Moments of a positive wave function for a sextic potential on the line

(a) A particle on the line has H = −d²/dx² + V with V = x⁶/4 + x⁴/2 + x² (ħ²/2m = 1). E₀ is its lowest energy. Enclose E₀ by the method of Handy and Bessis, with no trial state.
(b) As in (a), with V = x⁶/4 + 2x⁴ + x².

Bounds are rounded outwards (lower ones down, upper ones up). Gaps and percentages come from the rounded numbers as printed.

(a) The ground state has no node, so work among even states. By symmetry all formulas are written for x > 0.

The lowest eigenfunction ψ is positive, so μₙ = (x²ⁿ e^(−x⁴/8 − x²/4), ψ) are moments of a positive measure; set μ₀ = 1. Moving H onto the test function gives Eμₙ = (H(x²ⁿ e^(−x⁴/8 − x²/4)), ψ), which fixes each next moment.

Eμ₀ = μ₀/2 + 9μ₁/4 gives μ₁ = (4E − 2)/9. Now μ₁ ≥ 0, that is E ≥ 0.5.

Eμ₁ = −2μ₀ + 5μ₁/2 + 17μ₂/4 gives μ₂ = (16E² − 48E + 92)/153. By Cauchy–Schwarz, μ₀μ₂ − μ₁² ≥ 0, that is −16E² − 20E + 95 ≥ 0. Its real zeros are near −3.14 and 1.8906. It is negative for E ≥ 1.9, so E₀ < 1.9.

Eμ₂ = −12μ₁ + 9μ₂/2 + 25μ₃/4 gives μ₃ = (64E³ − 480E² + 4496E − 3288)/3825. By Cauchy–Schwarz, μ₁μ₃ − μ₂² ≥ 0, that is −64E⁴ + 112E³ + 5964E² − 4864E − 3119 ≥ 0. Its real zeros are near −9.21, −0.424, 1.2317 and 10.1. It is negative on [0.5, 1.23], so E₀ > 1.23.

Eμ₃ = −30μ₂ + 13μ₃/2 + 33μ₄/4 gives μ₄ = (256E⁴ − 3584E³ + 78464E² − 274048E + 361488)/126225. By Cauchy–Schwarz, μ₂μ₄ − μ₃² ≥ 0, that is −256E⁶ + 2240E⁵ + 75632E⁴ − 435136E³ − 916456E² − 690844E + 3708291 ≥ 0. Its real zeros are near −15.8, 1.41037, 7.21 and 19.0. It is negative on [1.411, 1.9], so E₀ < 1.411.

So 1.230 ≤ E₀ ≤ 1.411, a gap of 13% of the zero-point energy. Numerically (uncertified) E₀ ≈ 1.3477. On the same scale the lower bounds 0.500 and 1.230 miss it by 63% and 8.7%, and the upper bounds 1.900 and 1.411 by 41% and 4.7%.

(b) The lowest eigenfunction ψ is positive, so μₙ = (x²ⁿ e^(−x⁴/8 − x²), ψ) are moments of a positive measure; set μ₀ = 1. Moving H onto the test function gives Eμₙ = (H(x²ⁿ e^(−x⁴/8 − x²)), ψ), which fixes each next moment.

Eμ₀ = 2μ₀ − 3μ₁/2 gives μ₁ = (4 − 2E)/3. Now μ₁ ≥ 0, that is E ≤ 2.

Eμ₁ = −2μ₀ + 10μ₁ + μ₂/2 gives μ₂ = (−4E² + 48E − 68)/3. By Cauchy–Schwarz, μ₀μ₂ − μ₁² ≥ 0, that is −4E² + 40E − 55 ≥ 0. Its real zeros are near 1.645898 and 8.35. It is negative for E ≤ 1.6458, so E₀ > 1.6458.

Eμ₂ = −12μ₁ + 18μ₂ + 5μ₃/2 gives μ₃ = (−8E³ + 240E² − 1912E + 2544)/15. By Cauchy–Schwarz, μ₁μ₃ − μ₂² ≥ 0, that is −4E⁴ + 88E³ − 591E² + 1244E − 809 ≥ 0. Its real zeros are near 1.39, 1.654330, 8.02 and 10.9. It is negative on [1.6544, 2], so E₀ < 1.6544.

Eμ₃ = −30μ₂ + 26μ₃ + 9μ₄/2 gives μ₄ = (−16E⁴ + 896E³ − 17504E² + 118912E − 152688)/135. By Cauchy–Schwarz, μ₂μ₄ − μ₃² ≥ 0, that is −4E⁶ + 200E⁵ − 3487E⁴ + 27224E³ − 99184E² + 163736E − 98961 ≥ 0. Its real zeros are near 1.653708, 1.97, 3.41, 8.77, 10.9 and 23.3. It is negative on [1.6458, 1.6537], so E₀ > 1.6537.

So 1.65370 ≤ E₀ ≤ 1.65440, a gap of 0.042% of the zero-point energy. Numerically (uncertified) E₀ ≈ 1.653777. On the same scale the lower bounds 1.64580 and 1.65370 miss it by 0.48% and 0.0047%, and the upper bounds 2.00000 and 1.65440 by 21% and 0.038%.